Casimir inequalities for a spin-(½, ½, ½, 3/2) Heisenberg strip with four sites and one square per cell

Each cell n ∈ ℤ has spins aₙ, bₙ, cₙ and dₙ of lengths ½, ½, ½ and 3/2 (ħ = 1), and

H = Σₙ [aₙ·bₙ + aₙ·cₙ + aₙ·aₙ₊₁ + bₙ·dₙ + cₙ·dₙ].

Bound the ground-state energy per cell, e, in exact rationals by adding angular momenta.

Bounds and percentage ranges are rounded outwards (lower ends down, upper ends up), but a fraction's decimal after ≈ is rounded to the nearest. The gap and percentages come from the printed bounds.

Averaged over n, let x = ⟨aₙ·bₙ + aₙ·cₙ⟩/2, y = ⟨aₙ·aₙ₊₁⟩ and z = ⟨bₙ·dₙ + cₙ·dₙ⟩/2, so that e = 2x + y + 2z. A block here is two groups of spins, with one coupling inside each and one between them. The pairs in a group of total length A add up to [A(A + 1) − Σs(s + 1)]/2, and groups of lengths A ≥ B have a scalar product in [−B(A + 1), AB]. A block's lowest level, averaged over its images under the lattice's symmetries, is a linear inequality on the means, and a linear program combines these.

Single bonds give x ≥ −3/4, y ≥ −3/4 and z ≥ −5/4, so e ≥ −3/2 − 3/4 − 5/2 = −19/4 = −4.75.

Blocks of three spins:
- b₁·(a₁ + d₁) ≥ −½×(2 + 1), so x + z ≥ −3/2 (the last optimum had −2).
- a₂·(a₁ + a₃) ≥ −½×(1 + 1), so y ≥ −1/2 (was −3/4).
Then e = 2(x + z) + y ≥ −3 − 1/2 = −7/2 = −3.5. An optimal point is x = −1/2, y = −1/2, z = −1. Such blocks of four, five or six gain nothing in x, y and z alone.

All two-group blocks of up to six among nine consecutive spins (ordered a₁, b₁, c₁, d₁, a₂, …), with 18 unknowns, stay at −7/2.

From above, take products of blocks in which two groups at full length are coupled to their least total spin. The projection theorem gives the moments, and a bond between blocks has their product. Periods of 1 and 2 cells were searched.
- Single spins, repeated every two cells: point a₁, d₁, b₂, c₂ up and b₁, c₁, a₂, d₂ down. Then x = −1/4, y = −1/4 and z = −3/4, so e ≤ −9/4 = −2.25.
- Pairs, repeated every two cells: couple d₁ with c₁ to total spin 1, pointing up, so that ⟨c₁·d₁⟩ = −5/4, ⟨dᶻ₁⟩ = 5/4 and ⟨cᶻ₁⟩ = −1/4; likewise d₂ with c₂, pointing down; point a₁, b₂ up and b₁, a₂ down. Then x = (−2×1/4 − 2×1/8)/4 = −3/16, y = −1/4 and z = (−2×5/4 − 2×5/8)/4 = −15/16, so e ≤ −5/2 = −2.5.
- Up to five spins, repeated every two cells: couple a₁ + d₁ (spin 2) with b₁ + c₁ (spin 1) to total spin 1, pointing up, so that, for example, ⟨a₁·b₁⟩ = −3/8, ⟨b₁·d₁⟩ = −9/8, ⟨aᶻ₁⟩ = 3/8, ⟨dᶻ₁⟩ = 9/8 and ⟨bᶻ₁⟩ = −1/4; likewise a₂ + d₂ with b₂ + c₂, pointing down. Then x = −3/8, y = −9/64 and z = −9/8, so e ≤ −201/64 ≈ −3.1406.

Numerically, locally translation-invariant density matrices on 9 spins certify e ≥ −3.332 (0.9 s for the best cluster tried), and a matrix-product state of bond dimension 32 certifies e ≤ −3.277 (2 s). The gap between the rational bounds −7/2 and −201/64 is 0.359, about 11% of |e| ≈ 3.277. By the numerical bounds, the rational lower bound's own error is 46 to 63% of that gap.

The matrix-product state has x = −0.286, y = −0.337 and z = −1.184 (uncertified). Its excess over −7/2 is the sum of each inequality's slack times its multiplier:

inequality | slack | multiplier | product
x + z ≥ −3/2 | 0.030 | 2 | 0.060
y ≥ −1/2 | 0.163 | 1 | 0.163

These products, from the rounded means, add up to 0.223.

With coupling J on the z bonds, e = 2x + y + 2Jz. Other blocks then matter too:
- a₂·(a₁ + b₂ + c₂ + a₃) ≥ −½×(2 + 1), so x + y ≥ −3/4.
- a₁·(b₁ + c₁ + a₂) ≥ −½×(3/2 + 1), so 2x + y ≥ −5/4.

J | optimal x, y, z | e ≥
0 to 1/2 | −1/2, −1/4, −1 | −5/4 − 2J
1/2 to 4 | −1/4, −1/2, −5/4 | −1 − (5/2)J